Two-sided bounds for a Dirac particle in a half-screened charge

In the continuum in two dimensions (ħ = c = 1, unit mass), the radial Dirac equations are G′ + κG/r = (1 + E − V)F and F′ − κF/r = (1 − E + V)G, with V = −0.15(1 + e^(−r))/r. The less singular solution is taken at r = 0. Bound the lowest level above −1 for κ = −1/2, κ = −3/2 and κ = 1/2. Errors are relative to the binding energy 1 − E.

Bounds are rounded outwards (lower ones down, upper ones up). Errors come from the printed numbers.

Eliminating F shows that Q = ∫[(G′ + κG/r)²/(1 + E − V) + (1 − E + V)G²] dr vanishes on an eigenfunction. Its denominator is positive for E > −1, as V ≤ 0. Completing the square with any guess y(r) for −F/G gives Q ≥ ∫(1 + y²)(L − E)G² dr, where L = V + (1 − y² + y′ − 2κy/r)/(1 + y²). So E ≥ inf L. Since Q falls as E rises, any G with Q < 0 at a trial energy under 1 puts a level below it (Talman's minimax). Averages are taken in G². From a simple start, and with coefficients from convex optimization, each step adds the term that does best and can be rounded and proved in interval arithmetic, with near ties going to the shorter formula. A few of the others, picked by rank, are compared with it, using unrounded and uncertified optima. The tables give L at a few radii, the lower bound's error, and the time to round and prove it. Errors are measured from the middle of a validated node count's interval.

Take κ = −1/2. As V ≥ −0.3/r, E ≥ √(1 − (0.3/0.5)²) ≥ 0.800 (72%).
1. With y = 1/3, L = V + (8/9 + 1/(3r))/(10/9) ≥ 0.8, tightest at r = ∞.
2. Adding 1/(2 + r) removes 99% of the error. That gain would be 98% as large with e^(−0.5r) and 26% with r/√(0.04 + r²). With y = 0.238 + 0.1986/(2 + r), y′ + y/r = 0.238/r + 0.3972/(r(2 + r)²) and L ≥ 0.8828, tightest at r ≈ 0.45 and 3.5.
3. Adding r/√(0.25 + r²) removes 82% of the error. That gain would be 96% as large with e^(−0.5r) and 53% with r/(5 + r). With y = 0.231 + 0.20503/(2 + r) + 0.00411r/√(0.25 + r²), y′ + y/r = 0.231/r + 0.41006/(r(2 + r)²) + 0.01644(1 + 2r²)/(1 + 4r²)^(3/2) and L ≥ 0.88379, tightest at r ≈ 0.63 and 2.8.
4. Adding e^(−0.5r) removes 36% of the error. That gain would be 90% as large with r e^(−0.2r) and 3.0% with 1/(0.5 + r). With y = 0.24 + 0.145/(2 + r) + 0.00217r/√(0.25 + r²) + 0.02101e^(−0.5r), y′ + y/r = 0.24/r + 0.29/(r(2 + r)²) + 0.00868(1 + 2r²)/(1 + 4r²)^(3/2) + 0.010505(2/r − 1)e^(−0.5r) and L ≥ 0.88387, tightest at r ≈ 0.64 and 2.1.
A node count gives 0.884010 < E < 0.884011.
step | L(0.1) | L(0.53) | L(1.4) | L(3) | L(6) | error | time
1 | 0.943 | 0.916 | 0.881 | 0.848 | 0.825 | 72% | 20 ms
2 | 0.8975 | 0.8829 | 0.8837 | 0.8829 | 0.8838 | 1.0% | 90 ms
3 | 0.88384 | 0.88384 | 0.88406 | 0.88380 | 0.88533 | 0.19% | 0.2 s
4 | 0.88393 | 0.88389 | 0.88392 | 0.88400 | 0.88524 | 0.12% | 0.2 s
G = √r e^(−0.6r) has ⟨V⟩ = −153/550 ≈ −0.278182 and ⟨0.6²/(1.8925 − V)⟩ ≈ 0.170620, whose sum is below −0.1075, so E ≤ 0.8925 (7.3%). G = r^0.39 e^(−0.512r) has ⟨V⟩ ≈ −0.3126639 and ⟨(0.11/r + 0.512)²/(1.88412 − V)⟩ ≈ 0.1967777, whose sum is below −0.11588, so E ≤ 0.88412 (0.094%). The Schrödinger equation gives about 0.8992, rest mass included, which these bounds exclude even without the node count.

Take κ = −3/2. As V ≥ −0.3/r, E ≥ √(1 − (0.3/1.5)²) ≥ 0.9797 (301%).
1. With y = 0.1011 − 0.05065r/√(4 + r²), y′ + 3y/r = 0.3033/r − 0.05065(16 + 3r²)/(4 + r²)^(3/2) and L ≥ 0.994921, tightest at r ≈ 10 and ∞.
2. Adding r/(400 + r²) removes 58% of the error. That gain would be 93% as large with r e^(−0.05r). With y = 0.103 − 0.0529r/√(4 + r²) + 0.0148r/(400 + r²), y′ + 3y/r = 0.309/r − 0.0529(16 + 3r²)/(4 + r²)^(3/2) + 0.0296(800 + r²)/(400 + r²)² and L ≥ 0.9949295, tightest at r ≈ 10 and 23.
A node count gives 0.994935633 < E < 0.994935634.
step | L(4) | L(9.9) | L(18) | L(30) | L(50) | error | time
1 | 0.995066 | 0.994921 | 0.994931 | 0.994936 | 0.994935 | 0.29% | 0.1 s
2 | 0.9950138 | 0.9949296 | 0.9949305 | 0.9949315 | 0.9949439 | 0.12% | 0.2 s
G = r^(3/2) e^(−0.1r) has ⟨V⟩ = −217/21600 ≈ −0.010046296 and ⟨0.1²/(1.9949414 − V)⟩ ≈ 0.004987632, whose sum is below −0.0050586, so E ≤ 0.9949414 (0.11%). G = r^1.45 e^(−0.0989r) has ⟨V⟩ ≈ −0.0102861992 and ⟨(0.05/r + 0.0989)²/(1.99493596 − V)⟩ ≈ 0.0052221502, whose sum is below −0.00506404, so E ≤ 0.99493596 (0.0064%).

Take κ = 1/2.
1. With y = −0.94 + 0.994r/(1 + r), y′ − y/r = 0.94/r − 0.994r/(1 + r)² and L ≥ 0.99415, tightest at r ≈ 7.9 and ∞.
2. Adding 1/(2 + r) removes 74% of the error. That gain would be 92% as large with r/√(1 + r²). With y = −1.6 + 1.6519r/(1 + r) + 0.677/(2 + r), y′ − y/r = 1.6/r − 1.6519r/(1 + r)² − 1.354(1 + r)/(r(2 + r)²) and L ≥ 0.9946, tightest at r ≈ 2.6 and 13.
3. Adding r/(1 + r²) removes 61% of the error. That gain would be 94% as large with r/√(1 + r²). With y = −2.75 + 2.801r/(1 + r) + 1.4/(2 + r) + 0.438r/(1 + r²), y′ − y/r = 2.75/r − 2.801r/(1 + r)² − 2.8(1 + r)/(r(2 + r)²) − 0.876r²/(1 + r²)² and L ≥ 0.994697, tightest at r ≈ 18.
A node count gives 0.9947589 < E < 0.9947590.
step | L(3) | L(9.3) | L(17) | L(29) | L(50) | error | time
1 | 0.99694 | 0.99418 | 0.99431 | 0.99434 | 0.99431 | 12% | 0.1 s
2 | 0.99464 | 0.99462 | 0.99461 | 0.99462 | 0.99462 | 3.0% | 0.1 s
3 | 0.994985 | 0.994719 | 0.994697 | 0.994708 | 0.994734 | 1.2% | 0.4 s
G = r^(3/2) e^(−0.11r) has ⟨V⟩ = −313929/28372625 ≈ −0.01106450 and ⟨(2/r − 0.11)²/(1.994821 − V)⟩ ≈ 0.00588492, whose sum is below −0.005179, so E ≤ 0.994821 (1.2%). G = r^1.32 e^(−0.0948r) has ⟨V⟩ ≈ −0.01085721 and ⟨(1.82/r − 0.0948)²/(1.994782 − V)⟩ ≈ 0.00563859, whose sum is below −0.005218, so E ≤ 0.994782 (0.44%).

Without the node counts, the best bounds above put E(−3/2) − E(−1/2) between 0.11080 and 0.11107, and E(1/2) − E(−3/2) between −0.000239 and −0.000147, which fixes the sign of this spin–orbit splitting.